Delsarte–Yudin bounds for 26 particles on the sphere S² with the long-range repulsion −√r

N = 26 classical particles lie on the unit sphere in ℝ³, and r is the chord between two. The energy E sums −√r over all 325 pairs, and E₀ is its minimum.

Bounds are rounded outwards (lower ones down, upper ones up). Gaps come from the printed bounds, and shares of the gap are rounded so that they add up.

With t = x·y = 1 − r²/2, a pair has f(t) = −(2 − 2t)^(1/4). The zonal polynomials of S² are P₁ = t, P₂ = (3t² − 1)/2, P₃ = (5t³ − 3t)/2, P₄ = (35t⁴ − 30t² + 3)/8, P₅ = (63t⁵ − 70t³ + 15t)/8, P₆ = (231t⁶ − 315t⁴ + 105t² − 5)/16, P₇ = (429t⁷ − 693t⁵ + 315t³ − 35t)/16, … By the addition theorem, each structure factor S_k = 1 + (1/13) Σ_pairs P_k(t) is a sum of squares. For h = Σ c_k P_k,
E = 338 c₀ − 13 h(1) + Σ_pairs (f − h) + 13 Σ_(k≥1) c_k S_k,
so E₀ ≥ 338 c₀ − 13 h(1) if h ≤ f and c₁, c₂, … ≥ 0.

Where should h touch f? The uniform moments are ⟨t^j⟩ = 0, 1/3, 0, 1/5, 0, 1/7, 0, 1/9, 0, … If S₁ to S_m vanished, a particle's 25 partners would have Σ t^j = 26⟨t^j⟩ − 1 = −1, 23/3, −1, 21/5, −1, 19/7, −1, 17/9, −1, … up to j = m. Rule m, the Gauss or Radau quadrature for these sums, puts w partners at each root t of a polynomial. As f's derivatives are nonnegative, its Hermite interpolant there is an h ≤ f. Each has c_k ≥ 0, and proves E₀ ≥ 13 Σ w f. The last column is the rule's own 1 + Σ w P_(m+1)(t), which no real configuration can make negative. All entries are calculated from the unrounded t and w.
m | polynomial | t (w) | f(t) | lower bound | S_(m+1)
1 | 25t + 1 | −1/25 (25) | −1.201 | −390.4 | −11
2 | (t + 1)(18t − 5) | −1 (6.22), 5/18 (18.78) | −1.414, −1.096 | −382.00 | −12
3 | 33t² + 3t − 10 | −0.598 (12.38), 0.507 (12.62) | −1.337, −0.9965 | −378.66 | −7.8
4 | (t + 1)(25t² − 7t − 5) | −1 (2.73), −0.329 (12.62), 0.609 (9.65) | −1.414, −1.277, −0.9406 | −377.638 | −7.6
5 | 85t³ + 15t² − 45t − 3 | −0.790 (6.73), −0.066 (10.86), 0.679 (7.41) | −1.376, −1.208, −0.8949 | −377.152 | −5.0
6 | (t + 1)(245t³ − 45t² − 105t + 9) | −1 (1.48), −0.613 (7.81), 0.084 (9.44), 0.713 (6.27) | −1.414, −1.340, −1.163, −0.8707 | −376.9909 | −3.9
7 | 175t⁴ + 70t³ − 120t² − 30t + 9 | −0.882 (3.85), −0.432 (7.44), 0.185 (8.07), 0.730 (5.65) | −1.393, −1.301, −1.130, −0.8576 | −376.9351 | −0.76
8 | (t + 1)(189t⁴ + 56t³ − 126t² − 24t + 9) | −1 (0.52), −0.832 (3.98), −0.394 (7.11), 0.199 (7.81), 0.731 (5.58) | −1.414, −1.383, −1.292, −1.125, −0.8563 | −376.9312 | 5.3
At m = 9, 63t⁵ + 315t⁴ + 70t³ − 210t² − 45t + 15 has a root outside (−1, 1). Rule 8 has S₁₀ = 5.3, S₁₁ = −3.8, S₁₂ = 0.82, S₁₃ = 0.16, S₁₄ = 0.71.

For an explicit h of degree 6, round the nodes to −1, −0.6, −0.6, 0.1, 0.1, 0.7, 0.7 (doubled where h is tangent). Calculated unrounded and shown to 6 decimals, f's divided differences are
order 0: −1.414214, −1.337481, −1.337481, −1.158292, −1.158292, −0.880112, −0.880112
order 1: 0.191832, 0.208981, 0.255983, 0.321748, 0.463634, 0.733426
order 2: 0.042872, 0.067146, 0.093949, 0.236477, 0.449654
order 3: 0.022067, 0.03829, 0.109637, 0.355295
order 4: 0.014749, 0.054882, 0.188968
order 5: 0.023608, 0.103143
order 6: 0.046785
h = −1.414214 + 0.191832(t + 1) + 0.042872(t + 1)(t + 0.6) + 0.022067(t + 1)(t + 0.6)² + 0.014749(t + 1)(t + 0.6)²(t − 0.1) + 0.023608(t + 1)(t + 0.6)²(t − 0.1)² + 0.046785(t + 1)(t + 0.6)²(t − 0.1)²(t − 0.7)
= −1.189278 + 0.298545t + 0.107904t² + 0.045984t³ + 0.049332t⁴ + 0.084429t⁵ + 0.046785t⁶
= −1.13676 + 0.362319 P₁ + 0.122405 P₂ + 0.055917 P₃ + 0.025858 P₄ + 0.010721 P₅ + 0.003241 P₆.
Here f − h = (t + 1)(t + 0.6)²(t − 0.1)²(t − 0.7)² f⁽⁷⁾(ξ)/5040 ≥ 0, h(1) = −0.556299 and E₀ ≥ −376.993.

Rule 8 violates S₁₁ ≥ 0. Linear programs go further, with h ≤ f proved in interval arithmetic.
degree | k > 8 held at S_k ≈ 0 | nearest shells t (w) with w ≥ 0.01, uncertified | lower bound | next S_k ≤ −0.002 (k ≤ 26) | seconds
11 | 11 | −0.341 (5.71), 0.205 (7.62), 0.732 (5.56) | −376.9303 | S₁₂ = −2.4 | 0.05
12 | 11, 12 | −0.198 (2.96), 0.216 (7.22), 0.732 (5.53) | −376.9295 | S₁₃ = −2.4 | 0.05
13 | 11, 12, 13 | 0.062 (3.91), 0.271 (4.67), 0.734 (5.45) | −376.9270 | S₁₄ = −0.14 | 0.05
14 | 11, 12, 13, 14 | 0.071 (4.08), 0.275 (4.47), 0.734 (5.45) | −376.9270 | S₁₅ = −0.40 | 0.05
26 | 11, 12, 13, 14, 15, 20, 21, 22, 24 | 0.179 (3.93), 0.315 (2.45), 0.734 (5.43) | −376.9264 | – | 0.09

The best of 1000 numerical descents has, numerically, the point group C2, 13 kinds of site and the Delaunay coordinations 5 (×12), 6 (×14), with t from −0.98 to 0.783. Its verified energy gives −376.9264 ≤ E₀ ≤ −376.9061. Random positions average −367.696, so the correlation energy (the amount that the upper bound saves) is 9.210. Relative to the correlation energy, the gap is 147% at degree 1, 55% at 2, 19% at 3, 7.9% at 4, 2.7% at 5, 0.92% at 6, 0.31% at 7, 0.27% at 8, 0.26% at 11, 0.25% at 12, 0.23% at 13, 0.23% at 14 and 0.22% at 26.

Of the remaining gap of 0.0203, Σ (f − h) supplies 37.1% (all shares are uncertified, and from unrounded values). Here the trial's pairs are assigned to the relaxed optimum's nearest shell in t, for the first 7 of 9:
r | partners, relaxed | partners, trial | share of gap
0.729 | 5.43 | 5.54 | 30.2%
1.170 | 2.45 | 2.38 | 0.3%
1.281 | 3.93 | 3.46 | under 0.1%
1.399 | 2.19 | 2.77 | under 0.1%
1.603 | 0.45 | 0.77 | under 0.1%
1.682 | 5.27 | 4.23 | under 0.1%
1.799 | 1.67 | 2.38 | under 0.1%
The S_k supply 62.9%, with 25.1% from those that the next table leaves out. Forbidding P_k at degree 26 adds the last column to the relative gap. A 0 means zero within the solvers' tolerance.
k | c_k | relaxed S_k | trial S_k | share of gap | loss
1 | 0.365 | 0 | 1.8×10⁻⁹ | under 0.1% | 705%
2 | 0.126 | 0 | 1.1×10⁻⁵ | 0.1% | 124%
5 | 0.0141 | 0 | 0.011 | 9.7% | 6.0%
6 | 0.00553 | 0 | 0.030 | 10.8% | 2.0%
7 | 0.00180 | 0 | 0.044 | 5.1% | 0.58%
8 | 0 | 0.23 | 0.84 | 0% | 0
9 | 0 | 5.9 | 4.9 | 0% | 0
10 | 0 | 2.0 | 1.7 | 0% | 0
11 | 0.000453 | 0 | 0.41 | 12.1% | 0.035%

No slack term can exceed the gap, so a ground state has every r ≥ 0.42 (by interval bounds on the last f − h; the trial's least is 0.659) and S₁ ≤ 0.0203/(13c₁) ≤ 0.0043, or |Σx| ≤ 0.34.